A lower bound on the ¹P° energy of Sb⁴³⁺, starting from three moments of the distance between electrons

In Sb⁴³⁺, N = 8 electrons move around a fixed nucleus of charge Z = 51. In atomic units their nonrelativistic Hamiltonian is H = Σ h_i + Σ 1/r_ij, with h = −½∇² − Z/r and the second sum over the 28 pairs. We bound E, the lowest energy with total spin S = 0, orbital angular momentum L = 1 and odd parity, in the continuum and not just in a basis set. H conserves those and the z components of S and L, so we fix them all. States and levels of H always mean those of this sector. Working is shown rounded, but the final bounds have been verified in interval arithmetic from the exact integrals. Bounds on E are rounded outwards, and the windows between them come from the printed numbers. Some other working uses unrounded values, so its last digits may not match, and a number printed as zero may only be small.

Shells and pairs
The levels of h are −Z²/2n², which is −1300.5 for the K shell (1s) and −325.125 for the L shell (2s and 2p). Call everything orthogonal to them external, or X. There h ≥ −Z²/18 = −144.5. The lowest occupation of the shells is K²L⁶, with a one-electron energy of −(7/4)Z² = −4551.75. Its only ¹P° term comes from the configuration 1s² 2s 2p⁵.

The mean of any function of r₁₂ in a pair state is a combination of the direct and exchange radial integrals F^k and G^k of its k-th Legendre component. For Z = 1 these are:
integral | r₁₂ | 1/r₁₂ | 1/r₁₂²
F⁰(1s,1s) | 35/16 | 5/8 | 2/3
F⁰(1s,2s) | 1007/162 | 17/81 | 0.09007
G⁰(1s,2s) | −896/19683 | 16/729 | 512/10935
F⁰(1s,2p) | 2549/486 | 59/243 | 0.08833
G¹(1s,2p) | −896/2187 | 112/2187 | 256/3645
F⁰(2s,2s) | 2167/256 | 77/512 | 4/105
F⁰(2s,2p) | 2001/256 | 83/512 | 17/420
G¹(2s,2p) | −837/256 | 45/512 | 3/56
F⁰(2p,2p) | 1815/256 | 93/512 | 11/210
F²(2p,2p) | −165/256 | 45/512 | 2/21

They scale as 1/Z, Z and Z². Here are the pair states at Z = 51, with the mean number of pairs that the ¹P° term has in each.
pair | number | integrals | ⟨r₁₂⟩ | ⟨1/r₁₂⟩ | ⟨1/r₁₂²⟩
1s² ¹S | 1 | F⁰ | 0.04289 | 31.88 | 1734
1s2s ¹S | 1/2 | F⁰ + G⁰ | 0.1210 | 11.82 | 356.0
1s2s ³S | 3/2 | F⁰ − G⁰ | 0.1228 | 9.584 | 112.5
1s2p ¹P° | 5/2 | F⁰ + (1/3)G¹ | 0.1002 | 13.25 | 290.6
1s2p ³P° | 15/2 | F⁰ − (1/3)G¹ | 0.1055 | 11.51 | 168.9
2s² ¹S | 0 | F⁰ | 0.1660 | 7.670 | 99.09
2s2p ¹P° | 2 | F⁰ + (1/3)G¹ | 0.1319 | 9.762 | 151.7
2s2p ³P° | 3 | F⁰ − (1/3)G¹ | 0.1746 | 6.773 | 58.83
2p² ¹S | 2/3 | F⁰ + (2/5)F² | 0.1340 | 11.06 | 235.3
2p² ³P | 6 | F⁰ − (1/5)F² | 0.1415 | 8.367 | 86.70
2p² ¹D | 10/3 | F⁰ + (1/25)F² | 0.1385 | 9.443 | 146.2
The pairs 2s² ¹S and 2p² ¹S have the same symmetry. The element between them, −G¹(2s,2p)/√3, is 0.03701 for r₁₂ and −2.588 for 1/r₁₂.

The upper bound
Summed over the pairs, the repulsion is 31.88 + (1/2)·11.82 + (3/2)·9.584 + (5/2)·13.25 + (15/2)·11.51 + 2·9.762 + 3·6.773 + (2/3)·11.06 + 6·8.367 + (10/3)·9.443 = 300.5, so the hydrogenic state has the energy −4251.2. With Z − q in place of Z in its orbitals, it has −(7/4)(Z² − q²) + 5.893(Z − q). That is least at q = 1.68, and gives E ≤ −4256.1. Hydrogenic orbitals with the separate charges 50.6 for 1s, 48.9 for 2s and 47.7 for 2p, made orthogonal in order of n, give E ≤ −4259.1.

A first lower bound
Bazley's inequality says that 1/r₁₂ ≥ Π(Π r₁₂ Π)⁻¹Π for any projector Π on pair states. For each pair we may choose Π according to where the other electrons are, since that commutes with everything that acts on the pair. Take Π to project on the KK, KL or LL pair states, whichever makes the number of K electrons 2. The resulting Hamiltonian conserves the occupation of the shells. With two K electrons, each pair within the K and L shells keeps a repulsion of 1/⟨r₁₂⟩. The exception is 2s² ¹S with 2p² ¹S, whose 2 × 2 matrix has to be inverted. That gives them 6.421 and 7.955, with −1.774 between them. All other pairs keep nothing.

In K²L⁶ the repulsion kept is 23.31 + (1/2)·8.265 + (3/2)·8.145 + (5/2)·9.984 + (15/2)·9.477 + 2·7.582 + 3·5.726 + (2/3)·7.955 + 6·7.065 + (10/3)·7.220 = 239.8, which gives an energy of −4311.9. In K²L⁵X, the K and L electrons must have spin 1/2. Of such terms, 1s² 2s² 2p³ ²D° keeps the least repulsion, 23.31 + 8.265 + 3·8.145 + (3/2)·9.984 + (9/2)·9.477 + 6.421 + (3/2)·7.582 + (9/2)·5.726 + (3/2)·7.065 + (3/2)·7.220 = 178.6. In the same way, each other occupation that occurs in the sector has a floor under its energy.
occupation | one-electron energy ≥ | lowest term | repulsion kept | floor
K²L⁵X | −4371.1 | 1s² 2s² 2p³ ²D° | 178.6 | −4192.5
K²L⁴X² | −4190.5 | 1s² 2s² 2p² with 1s² 2p⁴ ³P | 132.6 | −4057.9
KL⁷ | −3576.4 | – | 0 | −3576.4
KL⁶X | −3395.8 | – | 0 | −3395.8
KL⁵X² | −3215.1 | – | 0 | −3215.1
L⁷X | −2420.4 | – | 0 | −2420.4
L⁶X² | −2239.8 | – | 0 | −2239.8
Of the remaining occupations that symmetry doesn't rule out, K²L³X³ has the lowest floor, −3916.1.
Every floor is higher, so E ≥ −4312.0.

Spending the spare energy
The other occupations have energy to spare, and we can trade it for more repulsion in the lowest one. Write V = 1/r₁₂, W = Π(Π r₁₂ Π)⁻¹Π and Q = 1 − Π. Bazley's inequality loses Δ = ΠVΠ − W. For any operator Y, expanding (1 − r₁₂Y)†V(1 − r₁₂Y) ≥ 0 gives V ≥ Y + Y† − Y†r₁₂Y. With Y = (1 − τ)W + τVΠ, that is V ≥ ΠVΠ − (1 − τ)²Δ + τ(QVΠ + ΠVQ). The last term takes the pair out of Π, and we remove it by completing a square with any κ > 0:
V ≥ ΠVΠ − (1 − τ)²Δ − τ²σ²/κ − κQ, where σ² = ΠV²Π − (ΠVΠ)².
The best τ is Δκ/(Δκ + σ²), which recovers τΔ. In return, a pair that is outside Π now attracts with strength κ. We use this only where the other electrons' shells are those of K²L⁶ less a pair in Π, with its own κ and τ for KK, KL and LL pairs, and keep Bazley's inequality elsewhere.

For example, 1s2p ³P° has Δ = 11.51 − 1/0.1055 = 2.04 and σ² = 168.9 − 11.51² = 36.3. For small κ a class of pairs recovers about κΔ²/σ². Q can be divided as well. Let a pair with both electrons external pay κ′ in place of κ. If σ′² is the share of σ² that comes from such states, then σ²/κ becomes (σ² − σ′²)/κ + σ′²/κ′. Finding σ′² takes further exact integrals, beyond the three moments. Summed over the pairs:
pairs | Δ | σ² | σ′² | Δ²/σ²
KK | 8.56 | 718 | 498 | 0.10
KL | 27.4 | 699 | 259 | 1.1
LL | 24.8 | 513 | 304 | 1.2

Each other occupation pays for every pair whose removal leaves the same shells as removing a pair from K²L⁶. Its spare energy, the height of its floor above −4311.9, has to cover both that payment and the gain in the bound.
occupation | spare energy | payment
K²L⁵X | 119.4 | 2κ_KL + 5κ_LL
K²L⁴X² | 254.0 | κ′_LL
KL⁷ | 735.6 | 7κ_KK + 21κ_KL
KL⁶X | 916.2 | κ_KK + 6κ_KL
KL⁵X² | 1097 | κ′_KL
L⁷X | 1892 | 7κ_KK
L⁶X² | 2072 | κ′_KK

The occupation with the least to spare for each payment is K²L⁵X. A unit of its spare energy buys at first 1.1/2 = 0.54 from KL pairs or 1.2/5 = 0.24 from LL pairs, if κ′ = κ. It pays nothing for KK pairs, so only the other occupations limit κ_KK. We optimize the prices in several forms, to two digits, and note which occupation has the least left over.
form | κ_KK | κ_KL | κ_LL | κ′_KK | κ′_KL | κ′_LL | least left over | gain
all equal | 14 | 14 | 14 | 14 | 14 | 14 | K²L⁵X | 20.9
only KK pairs | 100 | 0 | 0 | 100 | 0 | 0 | KL⁷ | 4.7
only KK and KL pairs | 14 | 29 | 0 | 14 | 29 | 0 | KL⁷ | 15.8
only KK and LL pairs | 100 | 0 | 20 | 100 | 0 | 20 | K²L⁵X | 16.8
κ′ = κ in each class | 41 | 20 | 11 | 41 | 20 | 11 | K²L⁵X | 23.4
all free | 45 | 18 | 9.9 | 2000 | 1000 | 220 | K²L⁵X | 32.7

The proof
KK pairs: σ²/κ is 220/45 + 498/2000 = 5.13, so take τ = 0.63 ≈ 8.56/(8.56 + 5.13). The loss is 0.37²·8.56 + 0.63²·5.13 = 3.21.
KL pairs: σ²/κ is 440/18 + 259/1000 = 24.7, so take τ = 0.53 ≈ 27.4/(27.4 + 24.7). The loss is 0.47²·27.4 + 0.53²·24.7 = 13.0.
LL pairs: σ²/κ is 209/9.9 + 304/220 = 22.5, so take τ = 0.52 ≈ 24.8/(24.8 + 22.5). The loss is 0.48²·24.8 + 0.52²·22.5 = 11.8.
So K²L⁶ keeps a repulsion of 300.5 − 28.0 = 272.5, for an energy of −4279.2. After paying, the lowest other floors are −4192.5 − 2·18 − 5·9.9 = −4278.0 for K²L⁵X, −4057.9 − 220 = −4277.9 for K²L⁴X² and −3576.4 − 7·45 − 21·18 = −4269.4 for KL⁷.

Result
−4279.3 ≤ E ≤ −4259.1. The window of 20.2 is 6.7% of the hydrogenic state's repulsion, where Bazley's inequality alone left 52.9.